A conformal image of the disc, of degree 4

The region is the image of |z| < 1 under f = z + 3z²/8 + z³/4 + z⁴/16. Bound the lowest eigenvalue λ of the continuum −∇² with a hard wall.

Bounds are rounded outwards (lower ones down, upper ones up). Gaps and percentages come from the printed bounds.

Here f′ = 1 + 3z/4 + 3z²/4 + z³/4. As (1 − z)f′ = 1 − z/4 − z³/2 − z⁴/4 has a positive real part, f is close-to-convex and so one-to-one (Kaplan). Pulled back to the disc, with z = r exp(iθ), the problem is −∇²ψ = λ|f′|²ψ. The area is π(1 + 9/32 + 3/16 + 1/64) ≤ 1.48438π, so with j = 2.4048255…, Faber–Krahn gives λ ≥ j²/1.48438 ≥ 3.896. The trial state 1 − r² gives λ ≤ 1/(1/6 + 3/128 + 3/320 + 1/1920) ≤ 5.000. The torsion function solves −∇²w₁ = |f′|² term by term:

source | term of w₁ | ∫source×w₁/π
1 | (1 − r²)/4 | 103/640
9r²/16 | 9(1 − r⁴)/256 | 0.03120
9r⁴/16 | (1 − r⁶)/64 | 0.01592
r⁶/16 | (1 − r⁸)/1024 | 0.00108
3r/2 × cos θ | 3(r − r³)/16 × cos θ | 87/2560
9r³/8 × cos θ | 3(r − r⁵)/64 × cos θ | 0.01304
3r⁵/8 × cos θ | (r − r⁷)/128 × cos θ | 0.00265
3r²/2 × cos 2θ | (r² − r⁴)/8 × cos 2θ | 23/2560
3r⁴/8 × cos 2θ | 3(r² − r⁶)/256 × cos 2θ | 0.00135
r³/2 × cos 3θ | (r³ − r⁵)/32 × cos 3θ | 1/2560

The last column adds up to m₁ ≤ 0.26954. The disc with the same torsional rigidity πm₁ has a lower level (Kohler-Jobin), so λ ≥ j²/√(8m₁) ≥ 3.9383. Iterate −∇²wₙ₊₁ = |f′|²wₙ exactly, with mₙ = ∫|f′|²wₙ/π and m₀ = area/π. Then wₙ has the energy m₂ₙ₋₁/m₂ₙ, an upper bound, and the variance m₂ₙ₋₂/m₂ₙ − (m₂ₙ₋₁/m₂ₙ)². From below, Payne–Rayner's (∫ψ)² ≥ (4π/λ)∫ψ² gives λ²ⁿ⁺¹ ≥ 4/m₂ₙ, and Temple can use λ₂ ≥ 7.79, twice Faber–Krahn's bound (Krahn–Szegő).

n | m₂ₙ₋₁ | m₂ₙ | variance | Payne–Rayner | Temple | upper | Temple's gap/upper | time so far
1 | 0.2695389 | 0.06554569 | 5.736 | 3.9370 | 2.552 | 4.1123 | 38% | 2 ms
2 | 0.01645483 | 0.004152435 | 0.082 | 3.9514 | 3.941 | 3.963 | 0.56% | 8 ms
3 | 0.001048874 | 0.0002649852 | 0.0028 | 3.9534 | 3.95750 | 3.95824 | 0.019% | 30 ms

The best mixtures of the first two, three and four iterates put λ in [3.948, 3.959], [3.958043, 3.958070] and [3.958067, 3.958068]. Against the last upper bound, Faber–Krahn is 1.6% too low, and Kohler-Jobin 0.50%.